The magnetization curve of the spin-½ Heisenberg chain of linked squares

Each cell n ∈ ℤ has spins aₙ, bₙ, cₙ and dₙ of length ½ (ħ = 1), and

H = H₀ − h Sᶻ_total, with H₀ = Σₙ [aₙ·bₙ + aₙ·cₙ + bₙ·dₙ + cₙ·dₙ + dₙ·aₙ₊₁].

Bound M, the ground state's Sᶻ per cell, for h ≥ 0.

Bounds on energies, M and h are rounded outwards (lower ones down, upper ones up). Widths come from the printed bounds.

Let e(h) be the ground-state energy per cell. At h = 0.5, the translates of

K = a₂·b₂ + a₂·c₂ + b₂·d₂ + c₂·d₂ + 0.5 d₁·a₂ + 0.5 d₂·a₃ − 0.5 aᶻ₂ − 0.5 bᶻ₂ − 0.5 cᶻ₂ − 0.5 dᶻ₂

add up to H. The lowest sectors of K begin at −2.089 for total Sᶻ = −1 (15 states), −2.141 for 0 (20), −2.1613 for 1 (15) and −1.408 for 2 (6). So e(0.5) ≥ −2.162.

Below, L ≤ e comes in the same way from clusters of up to ten spins, with the best added operator that cancels between translates. These are separate certificates, which are not printed, and L(0.5) = −2.0947 improves on the bound from K. A matrix-product state with ⟨H₀⟩ ≤ ε and magnetization m (both rounded safely) gives e ≤ U = ε − hm, rounded up. Reversing all spins shows that M ≥ 0 for h > 0. A ground state at h is a trial state at h′, so (h′ − h)M ≤ U(h) − L(h′), and the best h′ on each side gives the last column. A cluster certificate proves M = 2 for h > 2.619.

h | ε | m | U | L | proved M
0 | −2.0889 | 0 | −2.0889 | −2.0939 | within ±0.012
0.25 | −2.0889 | 0 | −2.0889 | −2.0941 | 0 to 0.024
0.5 | −2.0889 | 0 | −2.0889 | −2.0947 | 0 to 0.21
0.75 | −1.8742 | 0.3252 | −2.1181 | −2.139 | 0.09 to 0.58
1 | −1.657 | 0.5768 | −2.2338 | −2.262 | 0.37 to 0.79
1.25 | −1.4745 | 0.7399 | −2.3993 | −2.43 | 0.54 to 0.94
1.5 | −1.2793 | 0.8818 | −2.602 | −2.636 | 0.68 to 1.06
1.75 | −1.0924 | 1 | −2.8424 | −2.867 | 0.82 to 1.16
2 | −0.8099 | 1.1484 | −3.1067 | −3.13 | 0.95 to 1.33
2.25 | −0.413 | 1.3348 | −3.4163 | −3.439 | 1.14 to 1.52
2.5 | 0.244 | 1.61 | −3.781 | −3.794 | 1.36 to 1.88
2.75 | 1.25 | 2 | −4.25 | −4.25 | 2

The trial energy −2.0889 exceeds L(0.5) by at most 0.0058, so M ≤ 0.0058/(0.5 − h) below 0.5. For 0 < h ≤ 0.375, this keeps M within 0 to 0.047. The trial state at h = 0 has, averaged over n, ⟨aₙ·bₙ⟩ = −0.475, ⟨aₙ·cₙ⟩ = −0.475, ⟨bₙ·dₙ⟩ = −0.475, ⟨cₙ·dₙ⟩ = −0.475 and ⟨dₙ·aₙ₊₁⟩ = −0.191.

At h = 0.25, the rows 0 and 0.5 give (−2.0939 + 2.0889)/0.25 ≤ M ≤ (−2.0889 + 2.0947)/0.25. That interval depends on the cluster (a run of sites in the order a₁, b₁, c₁, d₁, a₂, …) as follows.

best of up to three clusters of each length, by the sum of both L | L(0) | L(0.5) | M(0.25) | width, as a part of saturation | time
a₁…a₂ | −2.202 | −2.259 | 0 to 0.69 | 35% | 0.05 s
a₁…b₂ | −2.202 | −2.233 | 0 to 0.58 | 29% | 0.08 s
a₁…c₂ | −2.111 | −2.12 | 0 to 0.13 | 6.5% | 0.1 s
a₁…d₂ | −2.111 | −2.112 | 0 to 0.093 | 4.7% | 0.3 s
a₁…a₃ | −2.0964 | −2.0968 | 0 to 0.032 | 1.6% | 0.9 s
first table (up to 10 spins) | −2.0939 | −2.0947 | 0 to 0.024 | 1.2% | 7 s

The rounded table can't prove an exactly flat plateau, but it limits how wide one can be. A state of magnetization M has ⟨H₀⟩ ≥ L + hM for every row of the first table. To be a ground state it must lie at or below every trial energy, which is possible only between the fields listed here for chosen values of M.

M | ⟨H₀⟩ ≥ | lowest h | highest h
0 | −2.0939 | 0 | (−1.8742 + 2.0939)/0.3252 ≤ 0.68
1 | −1.117 | (−1.117 + 1.4745)/(1 − 0.7399) ≥ 1.37 | (−0.8099 + 1.117)/(1.1484 − 1) ≤ 2.07